Confining the equilibrium size of ¹A₁′ in two electrons on charges 1, 1, 1/3, 1/3 and 1/3 (trigonal bipyramid)

Two electrons move in the continuum around fixed point charges: X(1) and X(2) are the poles of a trigonal bipyramid with every edge R, and X(3), X(4) and X(5) go round its equator. In atomic units Ĥ = h₁ + h₂ + 1/r₁₂ + C/R, with h = −∇²/2 − 1/r_X(1) − 1/r_X(2) − (1/3)/r_X(3) − (1/3)/r_X(4) − (1/3)/r_X(5). Here C/R is the centres' exact repulsion, so C is 3·(1/9)/1 + 6·(1/3)/1 + 1/1.633 ≈ 2.946. The point group is D3h, with X(1) at (0, 0, 0.82)R and X(3) at (0.58, 0, 0)R and the others placed by symmetry. E(R) is the lowest level in ¹A₁′ (totally symmetric). Where is its minimum, with the shape held fixed?

Bounds are rounded outwards (lower ones down, upper ones up), C is rounded down in the bound for small R, and each chord's constant term comes from its rounded slope. Gaps and the percentage come from the printed numbers, and the gaps are rounded up.

At each size, h is replaced by certified lower bounds on its levels, and 1/r₁₂ by the smaller (Q r₁₂ Q)⁻¹ on a set Q of orbital pairs. That is Bazley's lower bound on E, and it also gives a ρ below the next level. A normalized ψ of K correlated Gaussians gives the upper bound λ, with residual r = (Ĥ − λ)ψ. For a shift c that makes Ĥ + c positive, (Ĥ − E)(Ĥ − ρ)/(Ĥ + c) ≥ 0. This weighted form of Temple's inequality puts E within the gap μ(ρ + c)/(ρ − λ) of λ, for a certified μ ≥ ⟨r|(Ĥ + c)⁻¹|r⟩, rounded up far enough to cover the rounding of λ. An uncertified scan with a small basis locates the well and guides the choice of sizes. At R = 1.98, where ρ = −0.414 and c = 2.933:

K | λ | weighted gap
8 | −0.9475 | 0.00667·2.519/0.5335 ≤ 0.0315
16 | −0.94980 | 0.00141·2.519/0.53580 ≤ 0.00663
32 | −0.950300 | 0.000199·2.519/0.536300 ≤ 0.000935
64 | −0.9503655 | 1.96×10⁻⁵·2.519/0.5363655 ≤ 0.0000921
128 | −0.95037174 | 2.07×10⁻⁶·2.519/0.53637174 ≤ 0.00000973

The well's lowest upper bound is U = −0.95037174, at R = 1.98. Other sizes, each with its own c, can do with fewer Gaussians where they lie well above that:

R | Bazley | ρ | K | λ | weighted gap | best lower bound L | seconds
1.05 | −0.7622 | 0.248 | 16 | −0.73300 | 0.00116·3.743/0.98100 ≤ 0.00443 | −0.73743 | 10
1.65 | −0.9552 | −0.258 | 32 | −0.938972 | 0.000205·2.857/0.680972 ≤ 0.000861 | −0.939833 | 16
1.87 | −0.9616 | −0.357 | 64 | −0.9493922 | 1.88×10⁻⁵·2.768/0.5923922 ≤ 0.0000879 | −0.9494801 | 38
1.942 | −0.9632 | −0.404 | 128 | −0.95025739 | 1.72×10⁻⁶·2.54/0.54625739 ≤ 0.00000800 | −0.95026539 | 120
1.965 | −0.9612 | −0.406 | 128 | −0.9503513 | 2.28×10⁻⁶·2.535/0.5443513 ≤ 0.0000107 | −0.9503620 | 120
1.98 | −0.9610 | −0.414 | 128 | −0.95037174 | 2.07×10⁻⁶·2.519/0.53637174 ≤ 0.00000973 | −0.95038147 | 110
2 | −0.9606 | −0.423 | 128 | −0.95035197 | 1.82×10⁻⁶·2.505/0.52735197 ≤ 0.00000865 | −0.95036062 | 110
2.025 | −0.9603 | −0.434 | 128 | −0.95025707 | 1.99×10⁻⁶·2.492/0.51625707 ≤ 0.00000961 | −0.95026668 | 100
2.09 | −0.9589 | −0.462 | 128 | −0.94969518 | 1.96×10⁻⁶·2.469/0.48769518 ≤ 0.00000993 | −0.94970511 | 100
2.25 | −0.9573 | −0.519 | 64 | −0.946932 | 2.33×10⁻⁵·2.412/0.427932 ≤ 0.000132 | −0.947064 | 27
2.6 | −0.9433 | −0.602 | 32 | −0.93851 | 0.000182·2.346/0.33651 ≤ 0.00127 | −0.93978 | 13
3.3 | −0.9312 | −0.671 | 32 | −0.92876 | 0.000117·2.377/0.25776 ≤ 0.00108 | −0.92984 | 17
3.5 | −0.9303 | −0.676 | 64 | −0.9284635 | 8.66×10⁻⁶·2.383/0.2524635 ≤ 0.0000818 | −0.9285453 | 35
3.7 | −0.9305 | −0.680 | 16 | −0.92860 | 0.000622·2.424/0.24860 ≤ 0.00607 | −0.9305 | 12
4.2 | −0.9328 | −0.678 | 8 | −0.9306 | 0.00255·2.481/0.2526 ≤ 0.0251 | −0.9328 | 10
5.2 | −0.9415 | −0.668 | 16 | −0.94046 | 0.000186·2.606/0.27246 ≤ 0.00178 | −0.9415 | 12

Scaling lengths by R turns R²Ĥ into a kinetic energy plus R times a fixed potential, so R²E is concave and lies above its chords. Between sizes a and b, R²(E − U) is therefore at least its own chord less |U|(R − a)(b − R). Give each size with L > U the reach w = R√((L − U)/|U|), rounded down. By Cauchy–Schwarz, E stays above U between two sizes whose reaches add up to more than the step between them:

R | L − U | w | w + next w, against the step
1.05 | 0.21294174 | 0.497 | 0.67 > 0.6
1.65 | 0.01053874 | 0.173 | 0.2302 > 0.22
1.87 | 0.00089164 | 0.0572 | 0.0777 > 0.072
1.942 | 0.00010635 | 0.0205 | 0.02679 > 0.023
1.965 | 0.00000974 | 0.00629 | —
1.98 | −0.00000973 | no reach | —
2 | 0.00001112 | 0.00684 | 0.02804 > 0.025
2.025 | 0.00010506 | 0.0212 | 0.0765 > 0.065
2.09 | 0.00066663 | 0.0553 | 0.1873 > 0.16
2.25 | 0.00330774 | 0.132 | 0.406 > 0.35
2.6 | 0.01059174 | 0.274 | 0.759 > 0.7
3.3 | 0.02053174 | 0.485 | 1.015 > 0.2
3.5 | 0.02182644 | 0.53 | 1.065 > 0.2
3.7 | 0.01987174 | 0.535 | 1.106 > 0.5
4.2 | 0.01757174 | 0.571 | 1.073 > 1
5.2 | 0.00887174 | 0.502 | —

For small R, uniting the centres and dropping the electrons' repulsion (1s², charge 3) gives E ≥ −9 + 2.9457/R, which is at least 0.81 up to R = 0.3. Its reach there is 0.408, and 0.905 > 0.75 joins it to R = 1.05. Over R ≤ 5.2, then, E is lowest between R = 1.965 and 2 (±0.88%), which proves a local minimum. The chords there, rounded down to R²E ≥ 3.70757268 − 3.75426677R and 3.75525403 − 3.77834826R, keep E above −0.9503873 and −0.9503962, so that minimum is in [−0.9503962, −0.95037174]. E is at least −0.9285453 at R = 3.5 and down to −0.94046 or less at 5.2, so a barrier separates the well from the latter size. Scaling a trial function of kinetic energy T from its own size a gives E(R) ≤ T(a/R)² + (λ − T)(a/R). That is weakest between R = 2.6 and 3.3, where T = 0.8781 and 0.9155, and keeps E below −0.918 all the way. So the barrier is between 0.02182644 and 0.0323962 high. The minimum is at least 0.0496038 above separated centres with one 1s electron on a charge 1 and one 1s electron on another charge 1 (−1/2 − 1/2 = −1). Bazley's bounds alone first exceed U at R = 1.05 and 2.6, going outwards.